Quantum Max Cut on an elongated hexagonal bipyramid

On 14 qubits, hᵢⱼ = (1 − SWAPᵢⱼ)/2 projects on a singlet. Bound the top eigenvalue λ of Σ hᵢⱼ over the 30 edges 1–2, 1–6, 1–7, 1–13, 2–3, 2–8, 2–13, 3–4, 3–9, 3–13, 4–5, 4–10, 4–13, 5–6, 5–11, 5–13, 6–12, 6–13, 7–8, 7–12, 7–14, 8–9, 8–14, 9–10, 9–14, 10–11, 10–14, 11–12, 11–14, 12–14.

Bounds are rounded outwards (lower ones down, upper ones up). Percentages come from the printed bounds, and the share of λ that the matching achieves is rounded down.

Any state's score bounds λ from below. A maximum cut, {1,3,5,8,10,12,13,14} | {2,4,6,7,9,11}, misses 1–13, 3–13, 5–13, 8–14, 10–14, 12–14, and scores 24/2 as a product state. Singlets on the matching 1–13, 2–8, 3–9, 4–10, 5–11, 6–12, 7–14 leave 1/4 on the other edges, and score 7 + 23/4 = 12.75.

From above, a star of d edges has Σh ≤ (d+1)/2, so the positive parts of 2⟨h⟩ − 1 form a fractional matching. Its dual, yᵢ + yⱼ ≥ 1 with y = 1/2 on every vertex, gives λ ≤ (30 + 7)/2 = 18.5.

Squares of Hermitian operators are nonnegative, and expand by h² = h and {hᵢⱼ, hᵢₖ} = (hᵢⱼ + hᵢₖ − hⱼₖ)/2. Images are under the 24 symmetries generated by (1 2)(3 6)(4 5)(7 8)(9 12)(10 11), (1 6 5 4 3 2)(7 12 11 10 9 8) and (1 7)(2 8)(3 9)(4 10)(5 11)(6 12)(13 14).
  (5 − 2(h₁,₂ + h₁,₆ + h₁,₇) − 3h₁,₁₃)² = 25 − 9(h₁,₂ + h₁,₆ + h₁,₇) − 12h₁,₁₃ − 2(h₂,₆ + h₂,₇ + h₆,₇) − 3(h₂,₁₃ + h₆,₁₃ + h₇,₁₃), weight 1, 12 images
The weighted sum is ≥ 0, with constant 12×25 = 300. Dropping non-edges, each coefficient of −h should reach 18:
  12 edges like 1–2: 2×9 = 18
  1–7, 2–8, 3–9, 4–10, 5–11, 6–12: 2×9 = 18
  12 edges like 1–13: 12 + 2×3 = 18
So λ ≤ 300/18 < 16.6667.

Diagonalization certifies 15.3227 ≤ λ ≤ 15.3228. Measured from the lower end, the stars are 21% off and these squares 8.8%. At level k of a hierarchy, a semidefinite program finds the best sum of squares of degree-k polynomials in Paulis or swaps:
  Pauli level 1 (10 moments): λ ≤ 22.1251, 44% off
  swap level 1 (180 moments): λ ≤ 15.7045, 2.5% off
  Pauli level 2 (180 moments, 0.2 s): λ ≤ 15.5616, 1.6% off

Uncertified ⟨h⟩ at swap level 1 (in brackets, the top eigenstate), for one edge of each symmetry class: 0.56 (0.53) on 1–2, 0.67 (0.71) on 1–7, 0.42 (0.39) on 1–13.

Total spin 7 scores 0. For each lower total spin S, the top eigenvalue, and its bound from swap level 1 with ⟨hS²⟩ = S(S+1)⟨h⟩ imposed:
  S = 6, irrep [13,1], dimension 14 − 1 = 13: x/2 ≈ 3.686, where x² − 9x + 12 = 0; bound 3.887
  S = 5, irrep [12,2], dimension 91 − 14 = 77: 7.194; bound 7.377
  S = 4, irrep [11,3], dimension 364 − 91 = 273: 9.692; bound 10.160
  S = 3, irrep [10,4], dimension 1001 − 364 = 637: 11.939; bound 12.380
  S = 2, irrep [9,5], dimension 2002 − 1001 = 1001: 13.601; bound 14.044
  S = 1, irrep [8,6], dimension 3003 − 2002 = 1001: 14.815; bound 15.152
  S = 0, irrep [7,7], dimension 3432 − 3003 = 429: 15.323; bound 15.705
Only S = 0 has a bound reaching λ.

By the printed squares alone, the matching achieves 12.75/16.6667 ≥ 76.4% of λ.